Shifting the density of three strictly correlated atoms on 7 sites of a square lattice

A finite lattice model has three atoms, at most one per site. The sites are A (1,0), B (2,0), C (0,1), D (1,1), E (2,1), F (3,1), G (2,2):

    A B
  C D E F
      G

The soft-core pair energy 100/(1 + r⁶/64) is rounded to w = 98, 89, 50, 34, 8 at squared distances r² = 1, 2, 4, 5, 9. For 0 ≤ x ≤ 0.7 the mean occupations are ρ = A 0.1 + x, B 0.5, C x, D 0.2, E 0.5, F 1 − x, G 0.7 − x. A plan is a mixture of configurations (lists of occupied sites) with these means, and V(x) is the least mean repulsion of any plan.

The pair energies are
   B  C  D  E  F  G
A 98 89 98 89 34 34
B    34 89 98 89 50
C       98 50  8 34
D          98 50 89
E             98 98
F                89

Lower bounds. For a potential u on the sites, let c be the least of repulsion minus summed u over the 35 configurations. Averaging over a plan gives V(x) ≥ c + Σ u_i ρ_i(x), a line of slope u_A + u_C − u_F − u_G. Each u below is optimal at the stated x, and a configuration that attains c is in brackets.
1. At x = 0, u = (58, 129, 0, 90, 186, 168, 129) has c = 157 − 355 = −198 (AFG) and Σuρ = 439.6 − 239x, so V ≥ 241.6 − 239x.
2. At x = 0.7, u = (142, 96, 39, 90, 103, 6, 0) has c = 221 − 277 = −56 (ABC) and Σuρ = 137.7 + 175x, so V ≥ 81.7 + 175x.
3. Lines 1 and 2 cross at x ≈ 0.39, where u = (65, 104, 0, 90, 129, 78, 64) has c = 182 − 233 = −51 (ABG) and Σuρ = 263.8 − 77x, so V ≥ 212.8 − 77x.
4. Lines 1 and 3 cross at x ≈ 0.18, where u = (58, 129, 0, 90, 154, 136, 97) has c = 157 − 291 = −134 (AFG) and Σuρ = 369.2 − 175x, so V ≥ 235.2 − 175x.
5. Lines 2 and 3 cross at x ≈ 0.52, where u = (65, 51, 0, 51, 90, 25, 25) has c = 182 − 141 = 41 (ABG) and Σuρ = 129.7 + 15x, so V ≥ 170.7 + 15x.
6. Lines 3 and 4 cross at x ≈ 0.23, where u = (72, 136, 0, 97, 154, 129, 90) has c = 221 − 355 = −134 (AEF) and Σuρ = 363.6 − 147x, so V ≥ 229.6 − 147x.
7. Lines 3 and 5 cross at x ≈ 0.46, where u = (65, 65, 0, 51, 90, 39, 25) has c = 182 − 155 = 27 (ABG) and Σuρ = 150.7 + x, so V ≥ 177.7 + x.
8. Lines 2 and 5 cross at x ≈ 0.56, where u = (116, 70, 13, 64, 103, 6, 0) has c = 285 − 289 = −4 (ABE) and Σuρ = 116.9 + 123x, so V ≥ 112.9 + 123x.
9. Lines 3 and 6 cross at x = 0.24, where u = (72, 118, 0, 97, 136, 93, 72) has c = 182 − 262 = −80 (ABG) and Σuρ = 297 − 93x, so V ≥ 217 − 93x.
10. Lines 5 and 8 cross at x ≈ 0.54, where u = (104, 58, 7, 58, 97, 0, 0) has c = 182 − 162 = 20 (ABG) and Σuρ = 99.5 + 111x, so V ≥ 119.5 + 111x.
11. Lines 3 and 9 cross at x ≈ 0.26, where u = (65, 104, 0, 90, 129, 79, 65) has c = 182 − 234 = −52 (ABG) and Σuρ = 265.5 − 79x, so V ≥ 213.5 − 79x.

Upper bounds. At both ends, and wherever the highest line changes, a plan attains it:
x = 0: 0.4 BFG + 0.2 DEF + 0.2 EFG + 0.1 AFG + 0.1 BEF costs 0.4·228 + 0.2·246 + 0.2·285 + 0.1·157 + 0.1·285 = 241.6.
Lines 1 and 4, x = 6.4/64 = 0.1: 0.3 BFG + 0.2 AFG + 0.2 DEF + 0.1 BEF + 0.1 BEG + 0.1 CEF costs 0.3·228 + 0.2·157 + 0.2·246 + 0.1·285 + 0.1·246 + 0.1·156 = 217.7.
Lines 4 and 6, x = 5.6/28 = 0.2: 0.3 AFG + 0.2 BCF + 0.2 BEG + 0.2 DEF + 0.1 BEF costs 0.3·157 + 0.2·131 + 0.2·246 + 0.2·246 + 0.1·285 = 200.2.
Lines 6 and 9, x = 12.6/54 = 7/30: 7/30 AFG + 7/30 BCF + 7/30 BEG + 1/6 DEF + 0.1 AEF + 1/30 BDF costs (7/30)·157 + (7/30)·131 + (7/30)·246 + (1/6)·246 + 0.1·221 + (1/30)·228 = 195.3.
Lines 9 and 11, x = 3.5/14 = 0.25: 0.25 BCF + 0.25 BEG + 0.2 AFG + 0.15 DEF + 0.1 AEF + 0.05 ADF costs 0.25·131 + 0.25·246 + 0.2·157 + 0.15·246 + 0.1·221 + 0.05·182 = 193.75.
Lines 11 and 3, x = 0.7/2 = 0.35: 0.2 ADF + 0.2 BEG + 0.2 CEF + 0.15 ABG + 0.15 BCF + 0.1 AEF costs 0.2·182 + 0.2·246 + 0.2·156 + 0.15·182 + 0.15·131 + 0.1·221 = 185.85.
Lines 3 and 7, x = 35.1/78 = 0.45: 0.25 ABG + 0.2 ADF + 0.2 BCE + 0.2 CEF + 0.1 AEF + 0.05 BCF costs 0.25·182 + 0.2·182 + 0.2·182 + 0.2·156 + 0.1·221 + 0.05·131 = 178.15.
Lines 7 and 5, x = 7/14 = 0.5: 0.3 BCE + 0.2 ABG + 0.2 ADF + 0.1 ACF + 0.1 AEF + 0.1 CEF costs 0.3·182 + 0.2·182 + 0.2·182 + 0.1·131 + 0.1·221 + 0.1·156 = 178.2.
Lines 5 and 10, x = 51.2/96 = 8/15: 11/30 BCE + 0.2 ADF + 1/6 ACF + 2/15 ABG + 0.1 AEF + 1/30 AEG costs (11/30)·182 + 0.2·182 + (1/6)·131 + (2/15)·182 + 0.1·221 + (1/30)·221 = 178.7.
Lines 10 and 8, x = 6.6/12 = 0.55: 0.35 BCE + 0.2 ADF + 0.15 ABG + 0.15 ACF + 0.1 AEF + 0.05 ACE costs 0.35·182 + 0.2·182 + 0.15·182 + 0.15·131 + 0.1·221 + 0.05·228 = 180.55.
Lines 8 and 2, x = 31.2/52 = 0.6: 0.3 BCE + 0.2 ACF + 0.2 ADF + 0.1 ABE + 0.1 ABG + 0.1 ACE costs 0.3·182 + 0.2·131 + 0.2·182 + 0.1·285 + 0.1·182 + 0.1·228 = 186.7.
x = 0.7: 0.2 ABC + 0.2 ACE + 0.2 ADF + 0.2 BCE + 0.1 ABE + 0.1 ACF costs 0.2·221 + 0.2·228 + 0.2·182 + 0.2·182 + 0.1·285 + 0.1·131 = 204.2.
Mixing neighbouring plans attains it in between, so V is exact throughout. Its greatest sag below its end-to-end chord is 39.41, and relative to that the largest gap was 86% with 2 lines, 15% with 3 or 4, 5.8% with 5 to 7, 0.91% with 8, 0.45% with 9 and 0.44% with 10.

At a kink two potentials are optimal, so their difference stops a combination of counts n from fluctuating:
x | slope | in every optimal plan
0.1 | −239 → −175 | n(EFG) = 2
0.2 | −175 → −147 | 3n(A) + 2n(BD) + n(CE) = 3, and also n(ABD) = 1
7/30 | −147 → −93 | n(ACD) − n(F) = 0
0.25 | −93 → −79 | n(C) − n(BF) = −1
0.35 | −79 → −77 | n(FG) = 1
0.45 | −77 → 1 | n(AC) = 1
0.5 | 1 → 15 | n(BF) = 1
8/15 | 15 → 111 | n(A) − n(FG) = 0
0.55 | 111 → 123 | n(AB) − n(G) = 1
0.6 | 123 → 175 | n(EFG) = 1
For any bias b between 15 and 111, V(x) − bx is least at x = 8/15.